Replacing the long-range repulsion in an acyclic C₁₂H₁₄ hydrocarbon by a short-range lower bound

The molecule is C₁₂H₁₄, with the SMILES C=CC=C(C(=C)C=C)C(=C)C=C. Its 12 carbons, numbered in that order, have one π orbital each, and the 11 bonds are 1–2–3–4–5–6, 7–8, 9–10, 11–12, 4–9, 5–7 and 9–11. The Hamiltonian is H = −t Σ hᵢⱼ + U Σ nᵢ↑nᵢ↓ + Σ Vᵢⱼ(nᵢ − 1)(nⱼ − 1), where hᵢⱼ = Σσ (c†ᵢσ cⱼσ + h.c.) hops along a bond. Here t = 2.4 eV and U = 11.13 eV. The geometry is idealized as flat, with bonds of 1.4 Å and 120° angles; 1–2–3–4, 2–3–4–9, 3–4–5–7, 3–4–9–10, 4–5–7–8 and 4–9–11–12 are trans. The last sum has each pair of atoms once. At r Å apart, Vᵢⱼ is the Mataga–Nishimoto form U/(1 + Ur/14.4) rounded to 0.01 eV, which at the shortest distances gives 5.35 eV at 1.40 Å, 3.87 eV at 2.425 Å and 3.52 eV at 2.80 Å.

E₀ is the lowest energy of this finite Pariser–Parr–Pople model with 12 π electrons. How much of the repulsion can a short-range model keep, while staying below it as an operator?

Bounds are rounded outwards (lower ones down, upper ones up), and the uniform repulsion W is rounded down. Errors come from the printed numbers.

Up to one-body terms the repulsion is ½Σᵢⱼ Vᵢⱼnᵢnⱼ, with Vᵢᵢ = U. Some of its rows are:
atom 1: 11.13, 5.35, 3.87, 2.88, 2.62, 2.88, 2.09, 1.87, 2.34, 1.95, 2.27, 1.87
atom 2: 5.35, 11.13, 5.35, 3.87, 3.52, 3.87, 2.62, 2.27, 2.88, 2.34, 2.62, 2.09
atom 3: 3.87, 5.35, 11.13, 5.35, 3.87, 3.52, 2.88, 2.34, 3.87, 2.88, 3.52, 2.62
atom 4: 2.88, 3.87, 5.35, 11.13, 5.35, 3.87, 3.87, 2.88, 5.35, 3.87, 3.87, 2.88
atom 5: 2.62, 3.52, 3.87, 5.35, 11.13, 5.35, 5.35, 3.87, 3.87, 3.52, 2.88, 2.34
atom 6: 2.88, 3.87, 3.52, 3.87, 5.35, 11.13, 3.87, 3.52, 2.88, 2.62, 2.34, 1.95

Put xᵢ = nᵢ − 1, so that Σxᵢ = 0; all eigenvalues below are on such neutral vectors. If V − W is positive semidefinite on them, dropping ½x·(V − W)x can only lower the energy. This is Onsager's argument, and it leaves the repulsion W and a one-body potential. The simpler model's ground state, tried in the full H, also gives an upper bound. A uniform on-site W can be as large as V's least eigenvalue, 4.526 eV, whose charge pattern is (0.03, −0.12, 0.30, −0.57, 0.45, −0.14, −0.20, 0.08, 0.46, −0.14, −0.24, 0.09). With W = 4.52 eV, the dropped term's mean in H's numerical ground state is spread over V's eigenvectors as follows.

eigenvalue v | ⟨x²⟩ along it | ½(v − 4.52)⟨x²⟩
4.526 | 0.5333 | 0.002
4.852 | 0.5101 | 0.085
5.096 | 0.4798 | 0.138
5.533 | 0.4455 | 0.226
6.126 | 0.4256 | 0.342
6.248 | 0.3821 | 0.330
7.307 | 0.1856 | 0.259
8.121 | 0.1214 | 0.219
9.528 | 0.1510 | 0.378
13.491 | 0.0498 | 0.223
14.441 | 0.0344 | 0.171

A small semidefinite program then chooses, for each of three ranges, a W that is positive semidefinite on neutral vectors and makes that mean nearly least, and V − W ⪰ 0 is checked exactly after rounding. The longest-ranged W is not shown. The table has each entry where some W isn't 0.

atom or pair | V | W on-site | W up to one bond
1 | 11.13 | 7.13 | 7.10
2 | 11.13 | 3.97 | 5.77
3 | 11.13 | 5.41 | 6.13
4 | 11.13 | 4.21 | 5.65
5 | 11.13 | 3.94 | 5.98
6 | 11.13 | 6.04 | 6.42
7 | 11.13 | 4.68 | 6.12
8 | 11.13 | 5.77 | 7.31
9 | 11.13 | 4.09 | 6.07
10 | 11.13 | 5.75 | 6.50
11 | 11.13 | 4.00 | 6.36
12 | 11.13 | 6.50 | 7.35
1–2 | 5.35 | 0 | 0.84
2–3 | 5.35 | 0 | 0.72
3–4 | 5.35 | 0 | 0.67
4–5 | 5.35 | 0 | 0.66
4–9 | 5.35 | 0 | 0.67
5–6 | 5.35 | 0 | 0.81
5–7 | 5.35 | 0 | 0.78
7–8 | 5.35 | 0 | 1.14
9–10 | 5.35 | 0 | 0.87
9–11 | 5.35 | 0 | 0.82
11–12 | 5.35 | 0 | 1.27

Each interacting model's energy is certified by Barta's inequality in Lieb's cone of spin-reflection-positive states, in about 5.1 s. The best determinant found, which breaks spin symmetry with |n↑ − n↓| up to 0.74, gives −17.691 eV, which is 2.757 eV above the last row's upper bound. Errors are measured from that bound, as shares of this correlation energy.

W | largest eigenvalue of V − W | dropped term's mean in H's state | Σ⟨nᵢ↑nᵢ↓⟩ in the simpler model | E₀ ≥ | E₀ ≤ | lower bound's error
none (Hartree) | 14.44 | 9.871 | 3.00 | −34.326 | −16.037 | 503%
uniform on-site | 9.92 | 2.373 | 1.97 | −23.139 | −20.066 | 98%
on-site | 9.38 | 1.586 | 1.83 | −22.224 | −20.223 | 64%
up to one bond | 6.64 | 0.718 | 1.75 | −21.215 | −20.393 | 28%
up to two bonds | 6.42 | 0.475 | 1.71 | −20.949 | −20.420 | 18%
all of V | 0.00 | 0.000 | 1.66 | −20.449 | −20.448 | –

Cutting V off in the fluctuations x, while keeping the one-body potential, isn't safe. Taking U alone or U and the bonds' Vᵢⱼ as W leaves least eigenvalues of −6.60 and −8.24 eV in V − W, and gives energies of about −13.936 and −20.559 eV, the first of which is above E₀.